Spectral gap of a quantum tree with 14 vertices and 13 wires

The wires are EF, EL, FI, GN of length 1; AB, AD, CE, CJ, DK of length 2; AC, DG, FM, GH of length 4. The Hamiltonian is −d²/dx², with ψ continuous and outgoing slopes that add up to zero at each vertex, so λ₁ = 0. Bound the gap λ₂. Which wire's length matters most?

Bounds are rounded outwards (lower ones down, upper ones up). Percentages and ratios come from the printed bounds.

Cutting any wire disconnects the graph, so rearrangement compares it only with an interval of the same length 30 (Nicaise): λ₂ ≥ π²/900 ≥ 0.0109.

From above, take ψ linear on each wire, with A = 1, B = 1, C = −5, D = 4, E = −7, F = −8, G = 9, H = 10, I = −8, J = −5, K = 4, L = −7, M = −9, N = 9.

wire | ℓ | ∫ψ′² | ∫ψ | ∫ψ²
AB | 2 | 0 | 2 | 2
AC | 4 | 9 | −8 | 28
AD | 2 | 9/2 | 5 | 14
CE | 2 | 2 | −12 | 218/3
CJ | 2 | 0 | −10 | 50
DG | 4 | 25/4 | 26 | 532/3
DK | 2 | 0 | 8 | 32
EF | 1 | 1 | −15/2 | 169/3
EL | 1 | 0 | −7 | 49
FI | 1 | 0 | −8 | 64
FM | 4 | 1/4 | −34 | 868/3
GH | 4 | 1/4 | 38 | 1084/3
GN | 1 | 0 | 9 | 81
all | 30 | 93/4 | 3/2 | 1277

With its mean removed, λ₂ ≤ (93/4)/(1277 − (3/2)²/30) = 930/51077 ≤ 0.01821.

On all such functions, ∫ψ′² − 0.015∫ψ² has the diagonal (1.21, 0.49, 1.21, 1.21, 2.48, 2.22, 1.455, 0.23, 0.995, 0.49, 0.49, 0.995, 0.23, 0.995) and the off-diagonals −1.0025 for ℓ = 1, −0.505 for ℓ = 2 and −0.26 for ℓ = 4. Of its pivots 1.21, 0.279, 1.11, 0.808, 2.24, 1.77, 1.37, 0.181, 0.428, 0.210, 0.125, 0.070, −0.435, 0.052, one is negative, so these functions' gap exceeds 0.015. The rest of a general ψ vanishes at the vertices, adds its energy without a cross term, and costs at least π²/16. By Cauchy–Schwarz, 1/λ₂ ≤ 1/0.015 + 16/π², so λ₂ ≥ 0.01464. Dividing the wires into equal elements, the same two arguments give:

length | nodes | lower | upper | width/upper | time
1 | 31 | 0.017686 | 0.017719 | 0.19% | 2 ms
1/2 | 61 | 0.0176907 | 0.0176987 | 0.045% | 3 ms
1/4 | 121 | 0.0176917 | 0.0176938 | 0.012% | 9 ms
1/8 | 241 | 0.01769201 | 0.01769254 | 0.0030% | 40 ms

On a wire of length ℓ, a solution of energy k² is fixed by its end values, which allows an exact count. The number of levels below k² is Σ⌊kℓ/π⌋ plus the number of negative Gaussian pivots of the vertex matrix with diagonal Σ cot kℓ and off-diagonals −1/sin kℓ.

Here every kℓ is below π, so only the pivots count.

k | pivots, A to N | count
0.13301 | 9.04, 2.07, 8.28, 5.94, 16.8, 13.3, 10.2, 1.32, 3.19, 1.52, 0.812, 0.10, −25.0, 6.1×10⁻⁵ | 1
0.13302 | 9.04, 2.07, 8.28, 5.94, 16.8, 13.3, 10.2, 1.32, 3.19, 1.52, 0.811, 0.099, −25.1, −0.00030 | 2

The count alone gives 0.0176916 ≤ λ₂ ≤ 0.0176944, and its lower bound is 1.6 times the first one. The elements' best lower and upper bounds are sharper, so in all 0.01769201 ≤ λ₂ ≤ 0.01769254.

Shortening a wire cannot lower λ₂. Here each in turn loses a length of 1/2.

wire | trial ψ at its vertices | new λ₂ ≥ | new λ₂ ≤ | change of midpoint
AC | 1, −5 | 0.018681 | 0.018682 | +5.6%
DG | 4, 9 | 0.018447 | 0.018449 | +4.3%
AD | 1, 4 | 0.018621 | 0.018622 | +5.3%
CE | −5, −7 | 0.018477 | 0.018478 | +4.4%
EF | −7, −8 | 0.018375 | 0.018376 | +3.9%
FM | −8, −9 | 0.018295 | 0.018296 | +3.4%
GH | 9, 10 | 0.018359 | 0.018360 | +3.8%
AB | 1, 1 | 0.017702 | 0.017704 | +0.06%
CJ | −5, −5 | 0.017867 | 0.017869 | +0.99%
DK | 4, 4 | 0.017819 | 0.017820 | +0.72%
EL | −7, −7 | 0.018060 | 0.018061 | +2.1%
FI | −8, −8 | 0.018153 | 0.018154 | +2.6%
GN | 9, 9 | 0.018201 | 0.018202 | +2.9%

Among these, the largest rise is 5.6%, for AC.